Density-matrix conditions for an open chain of 10 sites in the attractive Hubbard model

The 10 sites have one orbital each, and the nine bonds are 1–2–…–10. The Hamiltonian is H = −t Σ hᵢⱼ + U Σ nᵢ↑nᵢ↓, where hᵢⱼ = Σσ (c†ᵢσ cⱼσ + h.c.) hops along a bond. Here t = 1 and U = −6, so energies are in units of t.

We bound E₀, the lowest energy of this finite lattice model with 10 electrons and any spin, by minimizing ⟨H⟩ under conditions that every two-electron density matrix obeys. The dual solutions are verified in interval arithmetic.

Bounds are rounded outwards (lower ones down, upper ones up, after a tiny safety margin that can shift even round values). Gaps, gains and their percentages come from the printed numbers.

The one-electron levels are ±1.919, ±1.683, ±1.310, ±0.831 and ±0.285, so 10 free electrons close a shell below a gap of 0.570. The best determinant found gives E₀ ≤ −32.925 and a Lanczos vector of spin 0 over 63,504 determinants gives E₀ ≤ −33.942, a correlation energy of 1.017.

Averaged over spin rotations and the symmetry (1↔10, 2↔9, 3↔8, 4↔7, 5↔6), the one- and two-electron density matrices have 1355 distinct entries, which fix ⟨H⟩ and are tied by ⟨Σnᵢ⟩ = 10 and ⟨c†c(Σnᵢ − 10)⟩ = 0. Condition D asks for ⟨A†A⟩ ≥ 0 for every combination A of products cc, which gives blocks of 55 singlet and 45 triplet pairs. Alone, it lets all 45 electron pairs take the ground state of two electrons with the one-body terms divided by 9. That energy is at least −6.0161 for a singlet and −0.4002 for a triplet, so E₀ ≥ 45×(−6.0161) = −270.7245. This puts 2.13 electrons in one orbital.

Q does the same for c†c†, and G for c†c less a constant, with 100 charge and 100 spin operators. T1 and T2 ask for ⟨A†A + AA†⟩ ≥ 0 with A made of ccc or of c†cc, in which three-electron terms cancel. Here their terms lie on at most two sites or on one of the 8 connected triples. Symmetry splits the blocks further.

conditions | largest block | seconds | E₀ ≥ | gap/correlation energy
DQ | 30 | 0.9 | −270.001 | 23211%
DG | 50 | 2.8 | −34.464 | 51%
DQG | 50 | 3.6 | −34.379 | 43%
DQG + T1 | 53 | 3.9 | −34.251 | 30%
DQG + T2 terms within a bond | 50 | 3.8 | −34.368 | 42%
DQG + T2 terms on any two sites | 140 | 7.1 | −34.060 | 12%
DQG + T1 + T2 | 164 | 8.0 | −34.020 | 7.7%

The optima found violate the missing conditions by these lowest eigenvalues, for A with a unit vector of coefficients over distinct products of spin orbitals.

optimum | Q (singlet, triplet) | G (charge, spin) | T1 (spin ½, 3/2) | T2 (spin ½, 3/2)
D | −1.0, −1.0 | −8.0, −8.5 | −1.9, −1.7 | −8.5, −8.5
DQ | imposed | ≈ 0, −4.0 | −0.50, −0.50 | −4.0, −4.0
DG | −0.099, −0.027 | imposed | −0.086, −0.013 | −0.13, −0.064
DQG | imposed | imposed | −0.069, −0.022 | −0.070, −0.024
DQG + T1 | imposed | imposed | imposed | −0.049, −0.023

A most violated T2 operator at the DQG optimum has 0.3%, 96.7% and 3.0% of its weight on one, two and three sites. Of the 0.359 that T1 and T2 gain together, T1 alone brings 36% and T2 within bonds 3%. Taking one block out of DQG lowers its unrounded bound by 235.621 for G's spin block, 0.131 for G's charge block, 0.069 for D's singlets and 0.069 for Q's singlets, and by under 0.001 for D's triplets or Q's triplets. Some of the uncertified optimal moments compare with the symmetry-averaged trial state's as follows.

moment | DQ | DQG | all five | trial state
⟨n₂⟩ | 1.000 | 1.000 | 0.999 | 1.000
⟨n₃⟩ | 1.000 | 1.000 | 1.001 | 1.000
⟨n₁↑n₁↓⟩ | 4.500 | 0.464 | 0.461 | 0.460
⟨n₂↑n₂↓⟩ | 4.500 | 0.443 | 0.439 | 0.441
⟨n₃↑n₃↓⟩ | 4.500 | 0.445 | 0.443 | 0.443
⟨n₄↑n₄↓⟩ | 4.500 | 0.442 | 0.440 | 0.441
⟨n₅↑n₅↓⟩ | 4.500 | 0.443 | 0.440 | 0.442
⟨h₁₂⟩ | 0.000 | 0.930 | 0.970 | 1.008
⟨h₂₃⟩ | 0.000 | 0.755 | 0.662 | 0.592
⟨h₃₄⟩ | 0.000 | 0.867 | 0.884 | 0.922
⟨h₄₅⟩ | 0.000 | 0.790 | 0.725 | 0.632
⟨h₅₆⟩ | 0.000 | 0.850 | 0.865 | 0.907
⟨S₁·S₂⟩ | 0.000 | −0.045 | −0.052 | −0.056
⟨S₂·S₃⟩ | 0.000 | −0.031 | −0.032 | −0.029
⟨S₃·S₄⟩ | 0.000 | −0.037 | −0.046 | −0.050
⟨S₄·S₅⟩ | 0.000 | −0.032 | −0.035 | −0.032
natural occupation 4 | 1.000 | 1.492 | 1.479 | 1.473
natural occupation 5 | 1.000 | 1.238 | 1.262 | 1.303
natural occupation 6 | 1.000 | 0.762 | 0.741 | 0.697
natural occupation 7 | 1.000 | 0.508 | 0.522 | 0.527

As the electron number N varies, the first three rungs give these lower bounds.

N | best determinant | trial spin | E₀ ≤ | DQ | DG | DQG | last gap/correlation energy
6 | −20.017 | 0 | −21.155 | −90.773 | −21.341 | −21.341 | 16%
7 | −21.605 | 1/2 | −22.870 | −126.743 | −24.767 | −24.757 | 149%
8 | −26.628 | 0 | −27.745 | −168.706 | −28.107 | −28.084 | 30%
9 | −27.787 | 1/2 | −29.289 | −216.651 | −31.357 | −31.300 | 134%
10 | −32.925 | 0 | −33.942 | −270.001 | −34.464 | −34.379 | 43%
11 | −33.787 | 1/2 | −35.289 | −222.651 | −37.450 | −37.300 | 134%
12 | −38.628 | 0 | −39.745 | −180.706 | −40.333 | −40.084 | 30%